Raising a lower bound with dressed operators: 6 electrons in 5 orbitals of formyl chloride

Formyl chloride (CHClO, SMILES O=CCl). Bond lengths in Å: O–C 1.18; C–Cl 1.74. We keep 6 electrons in 5 delocalized RHF/6-31G orbitals, named by their main parts, and freeze the other 26. Filled in the mean field: 1 = sp(O) − σ(C–Cl), 2 = sp(O) + σ(C–Cl), 3 = π(O–C). Empty: 4 = π*(O–C), 5 = σ*(C–Cl).

Let a_p and b_p remove an up and a down electron from orbital p, and E_pq = a_p†a_q + b_p†b_q. Then H = Σ h_pq E_pq + ½ Σ (pq|rs) (E_pq E_rs − δ_qr E_ps) is defined by these rounded integrals, with h_pq = h_qp and (pq|rs) = (qp|rs) = (rs|pq). Any others are set to zero. That can drop small repulsion integrals, apart from their mean field, which we add to h. With that and the rounding, this H is only a model of the active space. Energies are in millihartree.
h11 = −3163, h22 = −2824, h33 = −2928, h44 = −2455, h55 = −1991, h12 = −325, h15 = 150, h25 = −254, h34 = −303
(11|11) = 589, (11|22) = 468, (11|33) = 509, (11|44) = 469, (11|55) = 385, (22|22) = 479, (22|33) = 407, (22|44) = 422, (22|55) = 458, (33|33) = 578, (33|44) = 530, (33|55) = 377, (44|44) = 549, (44|55) = 436, (55|55) = 527
(12|12) = 218, (13|13) = 49, (14|14) = 48, (15|15) = 52, (23|23) = 26, (24|24) = 23, (25|25) = 96, (34|34) = 166, (35|35) = 11, (45|45) = 24
(11|12) = 145, (11|15) = −18, (11|25) = 47, (11|34) = 116, (22|12) = −21, (22|15) = −13, (22|25) = 19, (22|34) = 13, (33|12) = 113, (33|15) = −43, (33|25) = 78, (33|34) = 90, (44|12) = 43, (44|15) = −57, (44|25) = 91, (44|34) = 3, (55|12) = −108, (55|15) = −40, (55|25) = 42, (55|34) = −69
(12|15) = 8, (12|25) = 25, (12|34) = 136, (13|14) = 34, (13|23) = 26, (13|24) = 30, (13|35) = −5, (13|45) = 8, (14|23) = 34, (14|24) = 14, (14|35) = 9, (14|45) = −14, (15|25) = −56, (15|34) = 27, (23|24) = 10, (23|35) = 7, (23|45) = −10, (24|35) = −8, (24|45) = 13, (25|34) = −21, (35|45) = −12

E₀ is the lowest energy of this finite-basis H for 6 electrons with total spin 0. ⟨H⟩ is linear in the moments γ_pq = ⟨E_pq⟩ and Γ(pq|rs) = ⟨E_pq E_rs⟩ − δ_qr γ_ps, the spin-free one- and two-electron reduced density matrices (RDMs). As H is real, we can take the state to be real, with γ_pq = γ_qp and Γ(pq|rs) = Γ(rs|pq) = Γ(qp|sr). Minimizing ⟨H⟩ over all values of the moments that meet a chosen set of necessary conditions is a semidefinite program, and gives a lower bound (the variational 2-RDM method, or bootstrap).

Our operators are the excitations E_pq, the triplet excitations M_pq = √6 b_p†a_q, the singlet pairs S_pq = b_q a_p + b_p a_q, the triplet pairs T_pq = √6 a_q a_p, the hole pairs S† and T†, and c_p = √2 a_p and c†. The square roots only clear fractions. Averaging a state over all directions of its spin leaves γ and Γ unchanged, so we always do so, for trial states too. Then γ and Γ determine the averages of our operators' products, through ⟨a_p†a_q⟩ = γ_pq/2, ⟨a_p†b_r†b_s a_q⟩ = [2Γ(pq|rs) + Γ(ps|rq)]/6 and ⟨a_p†a_r†a_s a_q⟩ = [Γ(pq|rs) − Γ(ps|rq)]/6, and the same with a and b exchanged.

The N-representability conditions that we impose are:
- Sum rules, two for the number of electrons and one for the total spin: Σ γ_pp = 6, Σ_r Γ(pq|rr) = 5γ_pq and Σ_r Γ(pr|rq) = −γ_pq.
- The square O†O has ⟨O†O⟩ ≥ 0 for every real combination O of the operators in a chosen basis, so that their moment matrix ⟨A†B⟩ is positive semidefinite. It has a block for each type of operator, and the constant 1 counts as type E. Complete blocks give the P (S, T), Q (S†, T†) and G (E, M) conditions.

For a cubic operator O, the three-body terms cancel in the anticommutator {O†, O} = O†O + OO†, which we take as its square. So ⟨{O†, O}⟩ ≥ 0 is one more condition on the same moments (Erdahl). Cubic operators in the basis get blocks of their own, with entries ⟨{A†, B}⟩. The blocks Ec and Ma hold the products E_pq c_r (spin 1/2) and M_pq a_r (spin 3/2), and if complete they give the T2 condition. Sc and Ta hold S_pq c_r (spin 1/2) and T_pq a_r (spin 3/2), and give T1. Not all are independent, as S_pq c_r + S_qr c_p + S_rp c_q = 0.

This H is small enough to diagonalize, so we do that first. To make a trial state, we take the main kets of the exact lowest state, and optimize and round their amplitudes. This trial state, which we don't normalize, gives an upper bound. In its kets, pq creates the singlet pair a_p†b_q† + a_q†b_p†, and pp creates a_p†b_p†.
ψ = 1000|11 22 33⟩ − 196|11 22 44⟩ − 61|11 33 55⟩ − 37|12 33 55⟩ − 34|11 22 34⟩ − 29|22 33 55⟩ − 25|22 33 44⟩ − 13|11 23 45⟩ + 12|11 44 55⟩ + 11|13 22 45⟩ − 10|11 33 44⟩ + 8|12 44 55⟩ + 7|12 33 44⟩ − 6|15 22 34⟩ + 6|22 44 55⟩ − 5|11 22 55⟩ − 3|15 22 44⟩ + 2|11 25 34⟩ + 2|11 34 55⟩ + 2|12 34 55⟩ + 2|33 44 55⟩
Its energy is U ≈ −11282.085, and its correlation energy, counted from its first ket, is 48. The orbitals hold 1.99, 1.99, 1.92, 0.08 and 0.02 electrons. By the gap we mean U minus the lower bound, and by a gain or loss a rise or fall of the lower bound. We also use E₀ to judge our progress and decide when to stop.

We start with every linear and quadratic operator in the basis. The bound is then −11283.584.

The solver's cost grows with the size of the moment matrix, so here we add dressed operators: fixed combinations of up to 5 terms, each of which takes only one row. To find candidates, we take the matrix that each cubic block would have if it were complete, as 1 − θ times its value at the minimizer plus θ times its value in ψ. We search it for small submatrices with a negative eigenvalue, and round the lowest eigenvectors of the most promising. There are three ways to use each: imposing only its own square, adding it to the basis as one operator, so that it can mix with the others in its block, and adding each of its terms separately. Each way includes the one before. At each step we try each candidate as one operator, and keep the one that gains most. Afterwards we compare the three ways for the winner and a random sample of the others. Choices are made before rounding, and ties or very near ties are broken arbitrarily. Gains, losses and computed bounds follow from the rounded gaps, so a very small gain or loss shows as zero. Moments, matrix entries, weights and other diagnostics are each rounded from unrounded values, so they can disagree in the last digits, or show as zero when small. Numbers are computed in floating point unless they are called proved. Proved bounds are rounded outwards, and the windows between them come from the printed numbers, as do percentages. By the minimizer we mean the optimal moments, taken near their analytic centre if they aren't unique.

The dual solution is a certificate: it writes ⟨H⟩ as the bound plus nonnegative terms, such as weighted squares. A term's slack is its value in ψ, so the slacks add up to the gap and show where the bound, or ψ, falls short. In a tight certificate, an operator's square can therefore have a large weight only if the operator nearly annihilates ψ. A certificate's split into squares isn't unique, so squares that we quote in different places can come from different splits. If a square averages to −v at the minimizer, forcing it up to zero should raise the bound by about kv²/2, where k is its stiffness. A new operator often gains more than that, since it allows other squares too. One extra solve gives the stiffness of every square: 1/k = gᵀ(∇²Φ)⁻¹g, where g is the gradient of that average with respect to the independent moments, and Φ = −μ Σ log det is the interior-point solver's barrier, summed over the blocks and scalar inequalities, at the central path's point with μ = gap/200.

Step 1. The gap is 1.499. We try 13 candidates, and show 5.
Terms with most slack, taking at most one from each block: the square of E13 − 0.85 E45 + 0.33 E54 − 0.32 E31 + … with weight 40 has 0.56; the square of T25† + 0.84 T34† − 0.38 T15† − 0.09 T12† with weight 39 has 0.21.
The minimizer has Γ(45|54) = −0.005 (0.001 in ψ; coefficient 24 in ⟨H⟩, counting every term with this moment) and Γ(44|44) = 0.0781 (0.0753 in ψ). For A = M43a4, B = M53a5 and C = M52a4,
⟨{A†, A}⟩ = 3γ44 − Γ(33|44) − 2Γ(34|43) − 3Γ(44|44) = 0.000
⟨{A†, B}⟩ = −Γ(44|55) − 2Γ(45|54) = −0.0010, ⟨{B†, B}⟩ = 3γ55 − Γ(33|55) − 2Γ(35|53) − 3Γ(55|55) = 0.002
⟨{A†, C}⟩ = −2Γ(23|45) − Γ(25|43) = −0.033, ⟨{B†, C}⟩ = Γ(23|45) − Γ(25|43) = 0.033, ⟨{C†, C}⟩ = 3γ55 + Γ(22|44) − 2Γ(22|55) − Γ(24|42) − Γ(25|52) − 2Γ(44|55) − Γ(45|54) = 0.25
So O = A − 0.7B + 0.2C has ⟨{O†, O}⟩ = −0.010, against 0.0070 in ψ.
θ | O | ⟨{O†, O}⟩ | in ψ | k | kv²/2 | gain from its square | as one operator | as separate terms
0 | E45c2 + 0.2 E31c2 − 0.2 E32c2 | −0.0042 | 0.0076 | 9700 | 0.086 | 0.054 | 0.054 | 0.056
0 | E32c5 − 0.6 E31c5 − 0.4 E45c5 | −0.0094 | 0.0037 | 9900 | 0.44 | 0.459 | 0.459 | 0.558
0 | E32c5 − 0.7 E31c5 − 0.5 E35c2 − 0.4 E45c5 | −0.014 | 0.0035 | 6300 | 0.62 | 0.606 | 0.606 | 0.638
0 | M43a4 − 0.7 M53a5 + 0.2 M52a4 | −0.010 | 0.0070 | 3800 | 0.19 | 0.131 | 0.131 | 0.247
0.7 | S45c2 − 0.9 S45c1 − 0.2 S55c3 − 0.02 S12c3 + 0.01 S11c3 | −0.016 | 0.0021 | 3800 | 0.49 | 0.483 | 0.483 | 0.546
We keep E32c5 − 0.7 E31c5 − 0.5 E35c2 − 0.4 E45c5. Since E35c2 takes an electron from the nearly empty σ*(C–Cl), and its adjoint puts an electron into the nearly full sp(O) + σ(C–Cl), both nearly annihilate ψ, and its square averages to only 0.0016 there.

Step 2. The gap is 0.893. We try 16 candidates, and show 5.
Terms with most slack: the square of E32c5 − 0.7 E31c5 − 0.5 E35c2 − 0.4 E45c5 with weight 71 has 0.25; the square of E34 + 0.46 E15 − 0.41 E25 − 0.27 E55 + … with weight 166 has 0.10.
The minimizer has Γ(12|33) = 0.0101 (0.0125 in ψ; coefficient 226 in ⟨H⟩). For A = E35c2 and B = E35c1,
⟨{A†, A}⟩ = 2γ33 − Γ(22|33) + Γ(22|55) + 2Γ(35|53) = 0.0019
⟨{A†, B}⟩ = −Γ(12|33) + Γ(12|55) = 0.0038, ⟨{B†, B}⟩ = 2γ33 − Γ(11|33) + Γ(11|55) + 2Γ(35|53) = 0.0039
So O = A − 0.8B has ⟨{O†, O}⟩ = −0.0017, against 0.0019 in ψ.
θ | O | ⟨{O†, O}⟩ | in ψ | k | kv²/2 | gain from its square | as one operator | as separate terms
0 | E35c2 − 0.8 E35c1 | −0.0017 | 0.0019 | 9100 | 0.013 | 0.012 | 0.038 | 0.064
0.7 | E35c2 − 0.6 E35c1 + 0.07 E45c5 + 0.01 E53c2 | −0.0021 | 0.00070 | 19000 | 0.042 | 0.030 | 0.035 | 0.093
0 | M52a5 − 0.7 M51a5 + 0.7 M53a4 + 0.5 M43a5 − 0.07 M34a5 | −0.011 | 0.0036 | 2800 | 0.17 | 0.131 | 0.131 | 0.153
0 | M32a5 − 0.9 M31a5 + 0.9 M33a4 − 0.2 M13a5 + 0.1 M23a5 | −0.011 | 0.0019 | 3200 | 0.19 | 0.210 | 0.210 | 0.306
0 | S55c2 − 0.6 S44c2 + 0.6 S45c3 − 0.6 S55c1 − 0.1 S33c2 | −0.0077 | 0.0064 | 470 | 0.014 | 0.007 | 0.007 | 0.013
We keep M32a5 − 0.9 M31a5 + 0.9 M33a4 − 0.2 M13a5 + 0.1 M23a5. Since M31a5 takes an electron from the nearly empty σ*(C–Cl), and its adjoint puts an electron into the nearly full sp(O) − σ(C–Cl), both nearly annihilate ψ, and its square averages to only 0.0065 there.

Step 3. The gap is 0.683. We try 15 candidates, and show 5.
The minimizer has Γ(55|55) = 0.0159 (0.0146 in ψ) and Γ(23|45) = 0.019 (0.016 in ψ; coefficient −20 in ⟨H⟩). For A = M51a5, B = M52a5 and C = M43a5,
⟨{A†, A}⟩ = 3γ55 − Γ(11|55) − 2Γ(15|51) − 3Γ(55|55) = 0.001
⟨{A†, B}⟩ = −Γ(12|55) − 2Γ(15|52) = 0.0013, ⟨{B†, B}⟩ = 3γ55 − Γ(22|55) − 2Γ(25|52) − 3Γ(55|55) = 0.002
⟨{A†, C}⟩ = −2Γ(13|45) − Γ(15|43) = 0.020, ⟨{B†, C}⟩ = −2Γ(23|45) − Γ(25|43) = −0.027, ⟨{C†, C}⟩ = 3γ44 − 2Γ(33|44) + Γ(33|55) − Γ(34|43) − Γ(35|53) − 2Γ(44|55) − Γ(45|54) = 0.25
So O = A − B − 0.2C has ⟨{O†, O}⟩ = −0.0084, against 0.0019 in ψ.
θ | O | ⟨{O†, O}⟩ | in ψ | k | kv²/2 | gain from its square | as one operator | as separate terms
0 | M43a4 − 0.1 M51a4 + 0.1 M52a4 | −0.0038 | 0.0010 | 3800 | 0.027 | 0.018 | 0.018 | 0.027
0 | M52a5 − 0.9 M51a5 + 0.4 M43a5 − 0.05 M34a5 | −0.010 | 0.0012 | 1300 | 0.065 | 0.058 | 0.058 | 0.067
0 | M51a5 − M52a5 − 0.2 M43a5 | −0.0084 | 0.0019 | 1200 | 0.042 | 0.031 | 0.031 | 0.032
0 | M43a4 − 0.8 M53a5 − 0.2 M51a4 + 0.2 M52a4 | −0.011 | 0.0042 | 400 | 0.024 | 0.014 | 0.019 | 0.038
0.7 | S45c2 − 0.9 S45c1 − 0.17 S55c3 + 0.01 S11c3 | −0.0078 | 0.0016 | 740 | 0.023 | 0.013 | 0.013 | 0.014
We keep M52a5 − 0.9 M51a5 + 0.4 M43a5 − 0.05 M34a5. To see why M43a5 and M34a5 go together, note that (M43a5)†|11 22 44⟩ = −(M34a5)†|11 22 33⟩. These kets have amplitudes −196 and 1000 in ψ, so they cancel in the adjoint of M43a5 − 0.2 M34a5. Its square averages to 0.038 in ψ, against 0.26 for M43a5 alone.

Step 4. The gap is 0.625. We try 12 candidates, and show 5.
Slack in each block or other part of the certificate, leaving out any that rounds to zero: E 0.17, M 0.07, S 0.03, S† 0.09, T† 0.09, Ec 0.08, Ma 0.10.
The minimizer has Γ(24|42) = −0.0797 (−0.0782 in ψ; coefficient 23 in ⟨H⟩) and Γ(44|55) = 0.0047 (0.0029 in ψ). For A = E42c5, B = E41c5 and C = E31c2,
⟨{A†, A}⟩ = 2γ44 + Γ(22|55) + 2Γ(24|42) − Γ(44|55) = 0.0091
⟨{A†, B}⟩ = Γ(12|55) + 2Γ(14|42) = 0.0140, ⟨{B†, B}⟩ = 2γ44 + Γ(11|55) + 2Γ(14|41) − Γ(44|55) = 0.0201
⟨{A†, C}⟩ = −Γ(13|45) = 0.016, ⟨{B†, C}⟩ = −Γ(25|43) = 0.011, ⟨{C†, C}⟩ = 2γ33 + Γ(11|22) + 2Γ(13|31) − Γ(22|33) = 0.16
So O = A − 0.6B − 0.05C has ⟨{O†, O}⟩ = −0.0010, against 0.0012 in ψ.
θ | O | ⟨{O†, O}⟩ | in ψ | k | kv²/2 | gain from its square | as one operator | as separate terms
0 | E42c5 − 0.6 E41c5 − 0.05 E31c2 | −0.0010 | 0.0012 | 17000 | 0.009 | 0.009 | 0.021 | 0.022
0.7 | M54a5 + 0.64 M43a4 + 0.4 M33a4 + 0.05 M52a4 + 0.01 M14a5 | −0.0024 | 0.00051 | 3300 | 0.010 | 0.012 | 0.012 | 0.030
0 | M44a5 + 0.4 M41a4 + 0.4 M52a5 + 0.2 M43a5 | −0.0021 | 0.0010 | 12000 | 0.026 | 0.026 | 0.032 | 0.056
0 | M44a5 + 0.4 M41a4 + 0.4 M52a5 − 0.3 M23a4 + 0.2 M43a5 | −0.0028 | 0.00089 | 9200 | 0.036 | 0.038 | 0.039 | 0.067
0 | S33c4 + 0.7 S25c3 − 0.4 S15c3 − 0.2 S12c4 − 0.1 S11c4 | −0.0034 | 0.0013 | 3200 | 0.018 | 0.013 | 0.013 | 0.015
We keep M44a5 + 0.4 M41a4 + 0.4 M52a5 − 0.3 M23a4 + 0.2 M43a5.

Step 5. The gap is 0.586. We try 11 candidates, and show 6.
Terms with most slack: the square of E34 − 0.46 E55 + 0.35 E21 − 0.32 E22 + … with weight 203 has 0.09; the square of T25† − 0.88 T34† − 0.75 T15† + 0.09 T12† with weight 40 has 0.08.
The minimizer has Γ(44|55) = 0.0049 (0.0029 in ψ) and Γ(24|42) = −0.0793 (−0.0782 in ψ; coefficient 23 in ⟨H⟩). For A = E42c5, B = E41c5, C = E32c2 and D = E31c2,
⟨{A†, A}⟩ = 2γ44 + Γ(22|55) + 2Γ(24|42) − Γ(44|55) = 0.00955
⟨{A†, B}⟩ = Γ(12|55) + 2Γ(14|42) = 0.01388, ⟨{B†, B}⟩ = 2γ44 + Γ(11|55) + 2Γ(14|41) − Γ(44|55) = 0.0201
⟨{A†, C}⟩ = −Γ(23|45) − Γ(25|43) = −0.0069, ⟨{B†, C}⟩ = 0, ⟨{C†, C}⟩ = γ33 + Γ(22|22) − Γ(22|33) = 0.086
⟨{A†, D}⟩ = −Γ(13|45) = 0.0163, ⟨{B†, D}⟩ = −Γ(25|43) = 0.0106, ⟨{C†, D}⟩ = Γ(12|22) + Γ(13|32) = −0.004, ⟨{D†, D}⟩ = 2γ33 + Γ(11|22) + 2Γ(13|31) − Γ(22|33) = 0.16
So O = A − 0.6B + 0.1C − 0.06D has ⟨{O†, O}⟩ = −0.0010, against 0.0010 in ψ.
θ | O | ⟨{O†, O}⟩ | in ψ | k | kv²/2 | gain from its square | as one operator | as separate terms
0 | E42c5 − 0.6 E41c5 + 0.1 E32c2 − 0.06 E31c2 | −0.0010 | 0.0010 | 21000 | 0.011 | 0.011 | 0.013 | 0.015
0.7 | M43a4 − 0.7 M21a3 + 0.7 M22a3 − 0.6 M12a3 + 0.5 M53a5 | −0.0027 | 0.00015 | 3100 | 0.011 | 0.013 | 0.015 | 0.036
0.7 | M21a3 − M22a3 + 0.9 M12a3 − 0.5 M43a4 | −0.0029 | 0.00047 | 2900 | 0.012 | 0.011 | 0.016 | 0.022
0 | S55c1 − S55c2 − 0.6 S34c5 + 0.03 S22c1 + 0.02 S44c5 | −0.0064 | 0.0019 | 2300 | 0.047 | 0.031 | 0.031 | 0.056
0 | S55c2 − 0.7 S55c1 + 0.3 S44c1 + 0.06 S33c1 | −0.0023 | 0.00074 | 8900 | 0.024 | 0.028 | 0.028 | 0.046
0 | S55c2 − 0.7 S55c1 − 0.3 S45c3 | −0.0017 | 0.00088 | 9300 | 0.013 | 0.016 | 0.016 | 0.019
We keep S55c1 − S55c2 − 0.6 S34c5 + 0.03 S22c1 + 0.02 S44c5. Note that (S34c5)†|11 22 34⟩ = −(S44c5)†|11 22 33⟩. These kets have amplitudes −34 and 1000 in ψ, so they cancel in the adjoint of S34c5 − 0.034 S44c5. Its square averages to 0.0032 in ψ, against 0.012 for S34c5 alone.

Step 6. The gap is 0.555. We try 13 candidates, and show 5.
The minimizer has Γ(44|55) = 0.0046 (0.0029 in ψ) and Γ(22|44) = 0.1577 (0.1561 in ψ). For A = M54a5, B = M42a5, C = M41a5 and D = M43a4,
⟨{A†, A}⟩ = 3γ55 − Γ(44|55) − 2Γ(45|54) − 3Γ(55|55) = 0.0005
⟨{A†, B}⟩ = −3Γ(24|54) = 0.0004, ⟨{B†, B}⟩ = 3γ44 − 2Γ(22|44) + Γ(22|55) − Γ(24|42) − Γ(25|52) − 2Γ(44|55) − Γ(45|54) = 0.0128
⟨{A†, C}⟩ = −3Γ(14|54) = −0.0016, ⟨{B†, C}⟩ = −2Γ(12|44) + Γ(12|55) − Γ(14|42) − Γ(15|52) = 0.0195, ⟨{C†, C}⟩ = 3γ44 − 2Γ(11|44) + Γ(11|55) − Γ(14|41) − Γ(15|51) − 2Γ(44|55) − Γ(45|54) = 0.0302
⟨{A†, D}⟩ = Γ(34|55) + 2Γ(35|54) = −0.0012, ⟨{B†, D}⟩ = Γ(23|54) − Γ(24|53) = 0.0006, ⟨{C†, D}⟩ = Γ(13|54) − Γ(14|53) = −0.0013, ⟨{D†, D}⟩ = 3γ44 − Γ(33|44) − 2Γ(34|43) − 3Γ(44|44) = 0.0026
So O = A − 0.9B + 0.6C + 0.6D has ⟨{O†, O}⟩ = −0.0040, against 0.00086 in ψ.
θ | O | ⟨{O†, O}⟩ | in ψ | k | kv²/2 | gain from its square | as one operator | as separate terms
0 | E42c5 − 0.6 E41c5 + 0.5 E53c5 + 0.2 E55c3 − 0.05 E31c2 | −0.0017 | 0.0012 | 12000 | 0.017 | 0.015 | 0.018 | 0.019
0 | M54a5 − 0.9 M42a5 + 0.6 M41a5 + 0.6 M43a4 | −0.0040 | 0.00086 | 1800 | 0.014 | 0.012 | 0.048 | 0.074
0.7 | M54a5 + 0.8 M31a5 − 0.8 M32a5 + 0.4 M33a4 + 0.1 M13a5 | −0.0045 | 0.00043 | 3800 | 0.038 | 0.044 | 0.047 | 0.084
0.7 | M54a5 − 0.7 M32a5 + 0.7 M33a4 + 0.5 M31a5 | −0.0033 | 0.00055 | 3500 | 0.019 | 0.019 | 0.046 | 0.071
0 | S44c3 + 0.9 S15c4 − 0.8 S25c4 − 0.1 S55c3 + 0.03 S11c3 | −0.0048 | 0.0014 | 2400 | 0.028 | 0.038 | 0.038 | 0.051
We keep M54a5 − 0.9 M42a5 + 0.6 M41a5 + 0.6 M43a4.

Step 7. The gap is 0.507. We try 12 candidates, and show 6.
The minimizer has Γ(35|53) = −0.0162 (−0.0153 in ψ; coefficient 11 in ⟨H⟩). For A = E35c2, B = E35c1, C = E32c5 and D = E45c5,
⟨{A†, A}⟩ = 2γ33 − Γ(22|33) + Γ(22|55) + 2Γ(35|53) = −0.0004
⟨{A†, B}⟩ = −Γ(12|33) + Γ(12|55) = 0.0012, ⟨{B†, B}⟩ = 2γ33 − Γ(11|33) + Γ(11|55) + 2Γ(35|53) = 0.0019
⟨{A†, C}⟩ = −γ33 − Γ(23|32) + Γ(25|52) − Γ(35|53) = 0.0000, ⟨{B†, C}⟩ = −Γ(13|32) + Γ(15|52) = −0.0003, ⟨{C†, C}⟩ = 2γ33 + Γ(22|55) + 2Γ(23|32) − Γ(33|55) = 0.003
⟨{A†, D}⟩ = −Γ(23|45) − Γ(25|43) = −0.0039, ⟨{B†, D}⟩ = −Γ(13|45) − Γ(15|43) = 0.001, ⟨{C†, D}⟩ = Γ(23|45) = 0.014, ⟨{D†, D}⟩ = γ44 − Γ(44|55) + Γ(55|55) = 0.09
So O = A − 0.4B − 0.3C + 0.1D has ⟨{O†, O}⟩ = −0.0017, against 0.0012 in ψ.
θ | O | ⟨{O†, O}⟩ | in ψ | k | kv²/2 | gain from its square | as one operator | as separate terms
0 | E35c2 − 0.5 E32c5 − 0.4 E35c1 + 0.1 E45c5 | −0.0018 | 0.0021 | 9200 | 0.015 | 0.015 | 0.019 | 0.028
0.7 | E35c2 − 0.4 E35c1 + 0.07 E45c5 + 0.04 E23c5 + 0.04 E25c3 | −0.0016 | 0.00031 | 32000 | 0.041 | 0.033 | 0.038 | 0.040
0 | E35c2 − 0.4 E35c1 − 0.3 E32c5 + 0.1 E45c5 | −0.0017 | 0.0012 | 16000 | 0.023 | 0.022 | 0.024 | 0.028
0.7 | M54a5 + 0.8 M33a4 + 0.04 M23a5 | −0.0033 | 0.00032 | 4200 | 0.023 | 0.020 | 0.024 | 0.032
0 | S35c2 − 0.7 S35c1 + 0.7 S44c3 − 0.2 S25c3 + 0.02 S11c3 | −0.0034 | 0.0017 | 4200 | 0.024 | 0.023 | 0.023 | 0.027
0.7 | S35c2 − 0.7 S35c1 − 0.03 S12c4 + 0.02 S22c4 − 0.004 S55c4 | −0.0019 | 0.00025 | 13000 | 0.023 | 0.020 | 0.020 | 0.021
We keep E35c2 − 0.4 E35c1 + 0.07 E45c5 + 0.04 E23c5 + 0.04 E25c3.

Step 8. The gap is 0.469. We try 9 candidates, and show 5.
The minimizer has Γ(44|55) = 0.0040 (0.0029 in ψ) and Γ(22|44) = 0.1580 (0.1561 in ψ). For A = M42a5, B = M54a5, C = M41a5 and D = M14a5,
⟨{A†, A}⟩ = 3γ44 − 2Γ(22|44) + Γ(22|55) − Γ(24|42) − Γ(25|52) − 2Γ(44|55) − Γ(45|54) = 0.0130
⟨{A†, B}⟩ = −3Γ(24|54) = −0.00188, ⟨{B†, B}⟩ = 3γ55 − Γ(44|55) − 2Γ(45|54) − 3Γ(55|55) = 0.0013
⟨{A†, C}⟩ = −2Γ(12|44) + Γ(12|55) − Γ(14|42) − Γ(15|52) = 0.0198, ⟨{B†, C}⟩ = −3Γ(14|54) = −0.0002, ⟨{C†, C}⟩ = 3γ44 − 2Γ(11|44) + Γ(11|55) − Γ(14|41) − Γ(15|51) − 2Γ(44|55) − Γ(45|54) = 0.0322
⟨{A†, D}⟩ = −3Γ(14|24) = 0.041, ⟨{B†, D}⟩ = 3γ15 − Γ(14|45) − 2Γ(15|44) − 3Γ(15|55) = −0.013, ⟨{C†, D}⟩ = −3Γ(14|14) = 0.15, ⟨{D†, D}⟩ = 3γ11 − 2Γ(11|44) − 2Γ(11|55) − Γ(14|41) − Γ(15|51) + Γ(44|55) − Γ(45|54) = 5.72
So O = A + 0.9B − 0.6C + 0.01D has ⟨{O†, O}⟩ = −0.0019, against 0.0012 in ψ.
θ | O | ⟨{O†, O}⟩ | in ψ | k | kv²/2 | gain from its square | as one operator | as separate terms
0 | M43a4 − M53a5 − 0.2 M51a4 + 0.16 M52a4 + 0.02 M14a5 | −0.0021 | 0.0023 | 2400 | 0.005 | 0.004 | 0.011 | 0.028
0 | M42a5 + 0.9 M54a5 − 0.6 M41a5 + 0.01 M14a5 | −0.0019 | 0.0012 | 2900 | 0.005 | 0.004 | 0.009 | 0.020
0 | S44c3 − 0.8 S25c3 + 0.5 S15c3 + 0.03 S11c3 + 0.01 S55c4 | −0.0010 | 0.0033 | 2200 | 0.001 | 0.001 | 0.001 | 0.002
0 | S55c2 − 0.65 S55c1 − 0.2 S34c2 + 0.2 S44c1 + 0.04 S33c1 | −0.0012 | 0.00075 | 16000 | 0.012 | 0.009 | 0.022 | 0.023
0 | S33c4 − 0.5 S25c3 + 0.3 S15c3 − 0.15 S11c4 − 0.07 S22c4 | −0.0010 | 0.00079 | 9600 | 0.005 | 0.004 | 0.004 | 0.004
We keep S55c2 − 0.65 S55c1 − 0.2 S34c2 + 0.2 S44c1 + 0.04 S33c1.

Step 9. The gap is 0.447. We try 10 candidates, and show 4.
The minimizer has Γ(55|55) = 0.0151 (0.0146 in ψ). For A = M51a5, B = M52a5 and C = M43a5,
⟨{A†, A}⟩ = 3γ55 − Γ(11|55) − 2Γ(15|51) − 3Γ(55|55) = 0.00253
⟨{A†, B}⟩ = −Γ(12|55) − 2Γ(15|52) = 0.00097, ⟨{B†, B}⟩ = 3γ55 − Γ(22|55) − 2Γ(25|52) − 3Γ(55|55) = 0.0036
⟨{A†, C}⟩ = −2Γ(13|45) − Γ(15|43) = 0.0160, ⟨{B†, C}⟩ = −2Γ(23|45) − Γ(25|43) = −0.0198, ⟨{C†, C}⟩ = 3γ44 − 2Γ(33|44) + Γ(33|55) − Γ(34|43) − Γ(35|53) − 2Γ(44|55) − Γ(45|54) = 0.266
So O = A − 0.9B − 0.13C has ⟨{O†, O}⟩ = −0.00060, against 0.0011 in ψ.
θ | O | ⟨{O†, O}⟩ | in ψ | k | kv²/2 | gain from its square | as one operator | as separate terms
0 | M53a5 − 0.9 M43a4 + 0.15 M51a4 − 0.1 M52a4 − 0.02 M14a5 | −0.0027 | 0.0020 | 2100 | 0.008 | 0.007 | 0.011 | 0.034
0 | M52a5 − 0.9 M51a5 − 0.2 M33a5 + 0.2 M41a4 + 0.2 M43a5 | −0.00082 | 0.0013 | 20000 | 0.007 | 0.007 | 0.042 | 0.048
0 | M33a5 + 0.4 M31a4 − 0.15 M43a5 − 0.07 M32a4 − 0.06 M41a3 | −0.00074 | 0.00085 | 18000 | 0.005 | 0.006 | 0.012 | 0.025
0 | M51a5 − 0.9 M52a5 − 0.13 M43a5 | −0.00060 | 0.0011 | 15000 | 0.003 | 0.003 | 0.035 | 0.035
We keep M52a5 − 0.9 M51a5 − 0.2 M33a5 + 0.2 M41a4 + 0.2 M43a5.

Step 10. The gap is 0.405. We try 11 candidates, and show 6.
The minimizer has Γ(33|55) = 0.0300 (0.0295 in ψ). For A = M32a5, B = M54a5, C = M23a5 and D = M41a2,
⟨{A†, A}⟩ = 3γ33 − 2Γ(22|33) + Γ(22|55) − Γ(23|32) − Γ(25|52) − 2Γ(33|55) − Γ(35|53) = 0.00289
⟨{A†, B}⟩ = −Γ(23|54) − 2Γ(24|53) = 0.00051, ⟨{B†, B}⟩ = 3γ55 − Γ(44|55) − 2Γ(45|54) − 3Γ(55|55) = 0.0008
⟨{A†, C}⟩ = −3Γ(23|23) = −0.0136, ⟨{B†, C}⟩ = −Γ(23|45) − 2Γ(25|43) = 0.0047, ⟨{C†, C}⟩ = 3γ22 − 2Γ(22|33) − 2Γ(22|55) − Γ(23|32) − Γ(25|52) + Γ(33|55) − Γ(35|53) = 0.26
⟨{A†, D}⟩ = Γ(14|35) + 2Γ(15|34) = −0.113, ⟨{B†, D}⟩ = 0, ⟨{C†, D}⟩ = 0, ⟨{D†, D}⟩ = 3γ44 + Γ(11|22) − 2Γ(11|44) − Γ(12|21) − Γ(14|41) − 2Γ(22|44) − Γ(24|42) = 5.72
So O = A − 0.6B + 0.06C + 0.02D has ⟨{O†, O}⟩ = −0.00070, against 0.00083 in ψ.
θ | O | ⟨{O†, O}⟩ | in ψ | k | kv²/2 | gain from its square | as one operator | as separate terms
0 | M32a5 − 0.6 M54a5 + 0.06 M23a5 + 0.02 M41a2 | −0.00070 | 0.00083 | 9400 | 0.002 | 0.002 | 0.003 | 0.005
0 | M22a3 − 0.8 M21a3 − 0.6 M12a3 + 0.6 M43a4 − 0.3 M32a5 | −0.0020 | 0.0010 | 2200 | 0.004 | 0.004 | 0.007 | 0.013
0 | M44a5 + 0.5 M12a5 + 0.4 M53a4 + 0.3 M21a5 + 0.2 M43a5 | −0.0010 | 0.0014 | 5600 | 0.003 | 0.003 | 0.006 | 0.027
0.7 | S24c5 − 0.9 S14c5 − 0.5 S25c4 + 0.2 S15c4 | −0.0012 | 0.00016 | 1900 | 0.001 | 0.001 | 0.001 | 0.001
0 | S24c5 − 0.8 S14c5 − 0.7 S33c4 − 0.6 S25c4 + 0.1 S11c4 | −0.0022 | 0.0013 | 1100 | 0.003 | 0.002 | 0.002 | 0.003
0 | S55c2 − 0.6 S55c1 − 0.17 S44c2 − 0.026 S33c2 | −0.00048 | 0.00041 | 40000 | 0.005 | 0.004 | 0.011 | 0.011
We keep S55c2 − 0.6 S55c1 − 0.17 S44c2 − 0.026 S33c2.

Step 11. The gap is 0.394. We try 10 candidates, and show 5.
θ | O | ⟨{O†, O}⟩ | in ψ | k | kv²/2 | gain from its square | as one operator | as separate terms
0 | M44a5 − 0.05 M31a4 + 0.03 M34a5 | −0.00075 | 0.00038 | 25000 | 0.007 | 0.004 | 0.020 | 0.030
0 | M43a4 + 0.6 M53a5 | −0.00069 | 0.00021 | 22000 | 0.005 | 0.003 | 0.006 | 0.012
0.7 | S24c5 − 0.8 S14c5 − 0.5 S25c4 | −0.0018 | 0.00029 | 3100 | 0.005 | 0.003 | 0.003 | 0.004
0.7 | S24c5 − 0.9 S14c5 − 0.5 S25c4 + 0.2 S15c4 | −0.0022 | 0.00016 | 2300 | 0.006 | 0.004 | 0.004 | 0.004
0 | S24c5 − 0.9 S14c5 − 0.5 S25c4 | −0.0020 | 0.00033 | 2700 | 0.005 | 0.003 | 0.003 | 0.004
We keep M44a5 − 0.05 M31a4 + 0.03 M34a5. Note that (M44a5)†|11 22 34⟩ = (M34a5)†|11 22 33⟩. These kets have amplitudes −34 and 1000 in ψ, so they cancel in the adjoint of M44a5 + 0.034 M34a5. Its square averages to 0.00050 in ψ, against 0.0071 for M44a5 alone.

Step 12. The gap is 0.374. We try 12 candidates, and show 5.
Terms with most slack: the square of E34 − 0.31 E55 + 0.29 E15 + 0.41 + … with weight 209 has 0.07; the square of M52a5 − 0.78 M51a5 + 0.29 M43a5 + 0.25 M41a4 + … with weight 77 has 0.05.
θ | O | ⟨{O†, O}⟩ | in ψ | k | kv²/2 | gain from its square | as one operator | as separate terms
0 | M54a5 + 0.8 M42a5 + 0.5 M33a4 − 0.5 M41a5 + 0.01 M14a5 | −0.0022 | 0.00072 | 2500 | 0.006 | 0.006 | 0.006 | 0.011
0.7 | M54a5 + 0.7 M33a4 + 0.03 M23a5 + 0.01 M51a4 − 0.004 M52a3 | −0.00072 | 0.000057 | 7100 | 0.002 | 0.003 | 0.005 | 0.010
0.7 | M54a5 + 0.7 M33a4 + 0.03 M23a5 − 0.004 M52a3 | −0.00067 | 0.000092 | 7200 | 0.002 | 0.003 | 0.004 | 0.007
0 | M54a5 + 0.7 M42a5 + 0.5 M33a4 − 0.4 M41a5 + 0.04 M52a4 | −0.0015 | 0.00058 | 3100 | 0.003 | 0.004 | 0.004 | 0.007
0 | M54a5 + 0.6 M33a4 + 0.1 M42a5 | −0.00056 | 0.00058 | 8400 | 0.001 | 0.002 | 0.003 | 0.004
We keep M54a5 + 0.8 M42a5 + 0.5 M33a4 − 0.5 M41a5 + 0.01 M14a5.

Step 13. The gap is 0.368. We try 8 candidates, and show 6.
Slack by part: E 0.126, M 0.047, S 0.014, S† 0.044, T† 0.024, Ec 0.002, Ma 0.083, Sc 0.028.
θ | O | ⟨{O†, O}⟩ | in ψ | k | kv²/2 | gain from its square | as one operator | as separate terms
0 | M22a5 − 0.3 M12a5 + 0.2 M32a4 − 0.04 M51a2 − 0.02 M42a3 | −0.00069 | 0.00080 | 22000 | 0.005 | 0.004 | 0.027 | 0.049
0 | M22a5 + 0.07 M32a4 − 0.034 M51a2 | −0.00045 | 0.00081 | 31000 | 0.003 | 0.003 | 0.016 | 0.030
0 | M51a5 − 0.9 M12a5 − 0.9 M52a5 − 0.7 M22a5 − 0.1 M43a5 | −0.0011 | 0.0028 | 1900 | 0.001 | 0.002 | 0.012 | 0.023
0 | S55c2 − 0.04 S44c2 + 0.035 S22c1 + 0.03 S11c2 | −0.00080 | 0.0011 | 14000 | 0.004 | 0.003 | 0.008 | 0.010
0 | S33c4 + 0.2 S44c3 − 0.14 S11c4 − 0.05 S12c4 − 0.05 S22c4 | −0.00038 | 0.00027 | 35000 | 0.003 | 0.002 | 0.002 | 0.002
0 | S12c5 − 0.6 S11c5 + 0.6 S55c2 − 0.4 S13c4 − 0.35 S55c1 | −0.00065 | 0.0013 | 5000 | 0.001 | 0.001 | 0.005 | 0.007
We keep M22a5 − 0.3 M12a5 + 0.2 M32a4 − 0.04 M51a2 − 0.02 M42a3. Note that M22a5|12 33 55⟩ = −M51a2|11 22 33⟩. These kets have amplitudes −37 and 1000 in ψ, so they cancel in M22a5 − 0.037 M51a2. Its square averages to 0.0022 in ψ, against 0.010 for M22a5 alone.

Step 14. The gap is 0.341. We try 6 candidates.
θ | O | ⟨{O†, O}⟩ | in ψ | k | kv²/2 | gain from its square | as one operator | as separate terms
0.7 | M43a4 + 0.06 M52a4 − 0.05 M51a4 + 0.007 M14a5 − 0.007 M24a5 | −0.00041 | 0.000084 | 75000 | 0.006 | 0.009 | 0.012 | 0.024
0 | M53a5 + 0.1 M51a4 − 0.07 M52a4 − 0.01 M14a5 + 0.007 M24a5 | −0.00043 | 0.00028 | 51000 | 0.005 | 0.008 | 0.009 | 0.020
0 | M22a3 + M43a4 − 0.8 M21a3 − 0.5 M12a3 + 0.4 M53a5 | −0.00094 | 0.00051 | 4100 | 0.002 | 0.003 | 0.005 | 0.018
0 | M22a3 − 0.8 M21a3 − 0.5 M12a3 + 0.5 M43a4 − 0.2 M33a4 | −0.00069 | 0.00066 | 5500 | 0.001 | 0.002 | 0.004 | 0.017
0 | S33c4 − 0.4 S23c5 + 0.26 S13c5 − 0.12 S11c4 − 0.1 S12c4 | −0.00036 | 0.00058 | 24000 | 0.002 | 0.002 | 0.002 | 0.002
0 | S12c5 − 0.5 S11c5 − 0.5 S13c4 − 0.2 S22c5 − 0.04 S44c1 | −0.00032 | 0.00038 | 41000 | 0.002 | 0.004 | 0.006 | 0.010
We keep M43a4 + 0.06 M52a4 − 0.05 M51a4 + 0.007 M14a5 − 0.007 M24a5.

Step 15. The gap is 0.329. We try 6 candidates.
θ | O | ⟨{O†, O}⟩ | in ψ | k | kv²/2 | gain from its square | as one operator | as separate terms
0 | M21a2 + 0.9 M11a2 − 0.4 M13a4 − 0.1 M21a5 − 0.01 M41a3 | −0.00022 | 0.00055 | 12000 | <0.001 | 0.001 | 0.004 | 0.029
0 | M21a2 + 0.8 M11a2 − 0.2 M23a4 + 0.1 M11a5 | −0.00014 | 0.00038 | 16000 | <0.001 | 0.000 | 0.004 | 0.019
0 | M13a4 + 0.8 M11a5 + 0.7 M21a5 + 0.5 M12a5 + 0.16 M31a4 | −0.00052 | 0.00056 | 6300 | 0.001 | 0.001 | 0.005 | 0.028
0 | M31a5 − 0.9 M32a5 + 0.3 M22a3 − 0.2 M21a3 + 0.12 M13a5 | −0.00031 | 0.00083 | 16000 | 0.001 | 0.001 | 0.005 | 0.013
0 | S12c5 − 0.5 S13c4 − 0.44 S11c5 − 0.3 S22c5 − 0.04 S44c1 | −0.00048 | 0.00036 | 43000 | 0.005 | 0.007 | 0.007 | 0.014
0 | S12c5 − 0.6 S11c5 − 0.6 S13c4 − 0.05 S44c1 | −0.00022 | 0.00080 | 28000 | 0.001 | 0.001 | 0.002 | 0.004
We keep S12c5 − 0.5 S13c4 − 0.44 S11c5 − 0.3 S22c5 − 0.04 S44c1.

Step 16. The gap is 0.322. We try 8 candidates, and show 6.
θ | O | ⟨{O†, O}⟩ | in ψ | k | kv²/2 | gain from its square | as one operator | as separate terms
0 | M54a5 + 0.9 M33a4 + 0.05 M23a5 − 0.01 M52a3 | −0.00049 | 0.00024 | 12000 | 0.001 | 0.002 | 0.006 | 0.015
0.7 | M54a5 + 0.7 M33a4 + 0.03 M23a5 + 0.01 M51a4 − 0.005 M52a3 | −0.00039 | 0.000048 | 23000 | 0.002 | 0.003 | 0.005 | 0.016
0.7 | M54a5 + 0.7 M33a4 + 0.04 M23a5 − 0.005 M52a3 | −0.00036 | 0.000083 | 22000 | 0.001 | 0.002 | 0.005 | 0.015
0 | M21a2 + 0.9 M11a2 − 0.5 M13a4 − 0.1 M21a5 − 0.07 M31a4 | −0.00032 | 0.00055 | 9000 | <0.001 | 0.001 | 0.009 | 0.036
0 | S44c1 + 0.6 S44c2 − 0.2 S55c1 + 0.196 S33c1 + 0.12 S33c2 | −0.00043 | 0.00071 | 18000 | 0.002 | 0.003 | 0.014 | 0.020
0 | S12c5 − 0.6 S22c5 − 0.4 S11c5 − 0.4 S25c1 + 0.05 S33c5 | −0.00024 | 0.00029 | 50000 | 0.001 | 0.002 | 0.010 | 0.014
We keep S44c1 + 0.6 S44c2 − 0.2 S55c1 + 0.196 S33c1 + 0.12 S33c2. Note that S44c2|11 22 44⟩ = S33c2|11 22 33⟩. These kets have amplitudes −196 and 1000 in ψ, so they cancel in S44c2 + 0.2 S33c2. Its square averages to 0.041 in ψ, against 0.34 for S44c2 alone.

With 16 dressed operators, the bound is −11282.393 and the gap is 0.308. We stop here to keep the program small. The operators' squares alone would leave a gap of 0.445, and their separate terms (48 operators) would leave 0.173.
For comparison, a greedy search with up to 16 plain operators, which also adds many operators at once and prunes them, picks these, with the gap after each: E31c5, E32c5 and E45c5 → 0.941; E13c5 and E35c2 → 0.744; E41c1 → 0.698; E23c5 → 0.656; E35c1 → 0.622; E42c1 → 0.578; E41c2 → 0.525; E42c2 → 0.500; M43a4 and M53a5 → 0.454; E15c3 → 0.432; E35c5 → 0.421; E32c1 → 0.414.

Completing every cubic block would leave a gap of 0.042.

The sum-of-squares certificate for the conditions that we chose, rounded to rational numbers and verified in exact arithmetic, proves E₀ ≥ −11282.393. These are some of its main squares:
weight | operator | slack
253 | E25 − 0.7 E15 + 0.14 E44 − 0.2 + … | 0.044
169 | E34 − 0.31 E55 − 0.26 E22 + 0.41 + … | 0.051
74 | S22† + 0.75 S11† + 0.17 S33† + 0.09 S34† + … | 0.005
41 | S55 + 0.59 S44 + 0.12 S33 − 0.1 S34 + … | 0.014
34 | S33† + 0.19 S44† − 0.17 S15† + 0.14 S34† + … | 0.003
21 | M34 − 0.76 M25 + 0.62 M15 − 0.39 M33 + … | 0.007

With the trial state, we have proved −11282.393 ≤ E₀ ≤ −11282.084, a window of 0.309, or 0.64% of ψ's correlation energy. Our earlier diagonalization gave E₀ ≈ −11282.117, so the lower bound is off by 0.276 and the upper by 0.033.